A relativistic kinetic energy with a quadratic-plus-quartic potential in three dimensions

(a) A particle in three dimensions has H = √(p² + M²) + V with M = 1/2 and V = r⁴/4 + 2r² (ħ = c = 1). Enclose its lowest energy E₀ with angular momentum ℓ = 1.
(b) As in (a), with ℓ = 2.
(c) As in (a), with ℓ = 3.

Bounds are rounded outwards (lower ones down, upper ones up), and Kato's constant is rounded down. Gaps and percentages come from the rounded numbers as printed.

(a) Writing ψ = rYf(r), with Y a spherical harmonic, makes f a radial function in 5 dimensions, on which |p| acts as it does there. As e^(−t|p|) preserves positivity, Barta's |p| ≥ (|p|φ)/φ holds for φ > 0. On the Poisson kernel b(b² + r²)^(−3), and on its integral over b, |p| acts as −∂/∂b. By Cauchy–Schwarz, √(p² + M²) ≥ k|p| + M√(1 − k²) for 0 ≤ k ≤ 1.

Kato's inequality has the constant π/2 > 25/16 here, so |p| ≥ (25/16)/r. With k = 24/25 and U = V + (24/25)((25/16)/r),
  r(U − 19/6) = r⁵/4 + 2r³ − 19r/6 + 3/2 = r(r − 2/3)²(r²/4 + r/3 + 7/3) + (80/27)(r − 227/320)² + 311/34560 ≥ 0
so E₀ ≥ 19/6 + 7/50 = 248/75 > 3.30.

φ = (4/9 + r²)^(−2) gives |p| ≥ (8/3)/(4/9 + r²). With k = 24/25 and U = V + (24/25)((8/3)/(4/9 + r²)),
  (9r² + 4)(U − 56/15) = 9r⁶/4 + 19r⁴ − 128r²/5 + 608/75 = (9/4)r²(r² − 2/3)² + 22(r² − 133/220)² + 437/6600 ≥ 0
so E₀ ≥ 56/15 + 7/50 = 581/150 > 3.87.

φ = (1 + r²)^(−3) gives |p| ≥ (5 − r²)/(1 + r²). With k = 24/25 and U = V + (24/25)((5 − r²)/(1 + r²)),
  (r² + 1)(U − 1017/260) = r⁶/4 + 9r⁴/4 − 3733r²/1300 + 231/260 = (r² − 3/5)²(r²/4 + 385/156) + 16r⁴/195 ≥ 0
so E₀ ≥ 1017/260 + 7/50 = 5267/1300 > 4.05.

Upper bound. The state f = e^(−a²r²/2) has ⟨H⟩ ≤ √(5a²/2 + 1/4) + 35/(16a⁴) + 5/a², by concavity of the root. That is least near a = 1.99, and a = 2 gives E₀ ≤ √41/2 + 35/256 + 5/4 = 355/256 + √41/2 < 4.59.

So 4.05 ≤ E₀ ≤ 4.59, a gap of 14% of the height above M + min V (3.94). Numerically (uncertified) E₀ ≈ 4.439. On the same scale the lower bounds 3.30, 3.87 and 4.05 miss it by 29%, 14% and 9.9%, and the upper by 3.8%.

(b) Writing ψ = r²Yf(r), with Y a spherical harmonic, makes f a radial function in 7 dimensions, on which |p| acts as it does there. On the Poisson kernel b(b² + r²)^(−4), and on its integral over b, |p| acts as −∂/∂b.

Kato's inequality has the constant 8/π > 5/2 here, so |p| ≥ (5/2)/r. With k = 24/25 and U = V + (24/25)((5/2)/r),
  r(U − 13/3) = r⁵/4 + 2r³ − 13r/3 + 12/5 = (r − 4/5)²(r³/4 + 2r²/5 + 62r/25 + 464/125) + 7r/375 + 76/3125 ≥ 0
so E₀ ≥ 13/3 + 7/50 = 671/150 > 4.47.

φ = (9/16 + r²)^(−3) gives |p| ≥ (9/2)/(9/16 + r²). With k = 24/25 and U = V + (24/25)((9/2)/(9/16 + r²)),
  (16r² + 9)(U − 616/125) = 4r⁶ + 137r⁴/4 − 7606r²/125 + 3096/125 = (r² − 4/5)²(4r² + 2909/100) + (289/25)(r² − 62/85)² ≥ 0
so E₀ ≥ 616/125 + 7/50 = 1267/250 > 5.06.

φ = (1 + r²)^(−4) gives |p| ≥ (7 − r²)/(1 + r²). With k = 24/25 and U = V + (24/25)((7 − r²)/(1 + r²)),
  (r² + 1)(U − 884/175) = r⁶/4 + 9r⁴/4 − 702r²/175 + 292/175 = (r² − 4/5)²(r²/4 + 73/28) + 3r⁴/70 ≥ 0
so E₀ ≥ 884/175 + 7/50 = 1817/350 > 5.19.

Upper bound. The state f = e^(−a²r²/2) has ⟨H⟩ ≤ √(7a²/2 + 1/4) + 63/(16a⁴) + 7/a², by concavity of the root. That is least near a = 2.11, and a = 2 gives E₀ ≤ √57/2 + 63/256 + 7/4 = 511/256 + √57/2 < 5.78.

So 5.19 ≤ E₀ ≤ 5.78, a gap of 12% of the height above M + min V (5.11). Numerically (uncertified) E₀ ≈ 5.612. On the same scale the lower bounds 4.47, 5.06 and 5.19 miss it by 22%, 11% and 8.3%, and the upper by 3.3%.

(c) Writing ψ = r³Yf(r), with Y a spherical harmonic, makes f a radial function in 9 dimensions, on which |p| acts as it does there. On the Poisson kernel b(b² + r²)^(−5), and on its integral over b, |p| acts as −∂/∂b.

φ = (1 + r²)^(−4) gives |p| ≥ 8/(1 + r²). With k = 24/25 and U = V + (24/25)(8/(1 + r²)),
  (r² + 1)(U − 6) = r⁶/4 + 9r⁴/4 − 4r² + 42/25 = (r² − 2/3)²(r²/4 + 7/12) + 2(r² − 5/6)² + 43/1350 ≥ 0
so E₀ ≥ 6 + 7/50 = 307/50 = 6.14.

φ = (1 + r²)^(−5) gives |p| ≥ (9 − r²)/(1 + r²). With k = 24/25 and U = V + (24/25)((9 − r²)/(1 + r²)),
  (r² + 1)(U − 152/25) = r⁶/4 + 9r⁴/4 − 126r²/25 + 64/25 = (r² − 1)²(r²/4 + 7/4) + (r² − 9/10)² + r²/100 ≥ 0
so E₀ ≥ 152/25 + 7/50 = 311/50 = 6.22.

Upper bound. The state f = e^(−a²r²/2) has ⟨H⟩ ≤ √(9a²/2 + 1/4) + 99/(16a⁴) + 9/a², by concavity of the root. That is least near a = 2.22, and a = 7/3 gives E₀ ≤ 3√11/2 + 8019/38416 + 81/49 < 6.84.

So 6.22 ≤ E₀ ≤ 6.84, a gap of 10% of the height above M + min V (6.19). Numerically (uncertified) E₀ ≈ 6.687. On the same scale the lower bounds 6.14 and 6.22 miss it by 8.8% and 7.5%, and the upper by 2.5%.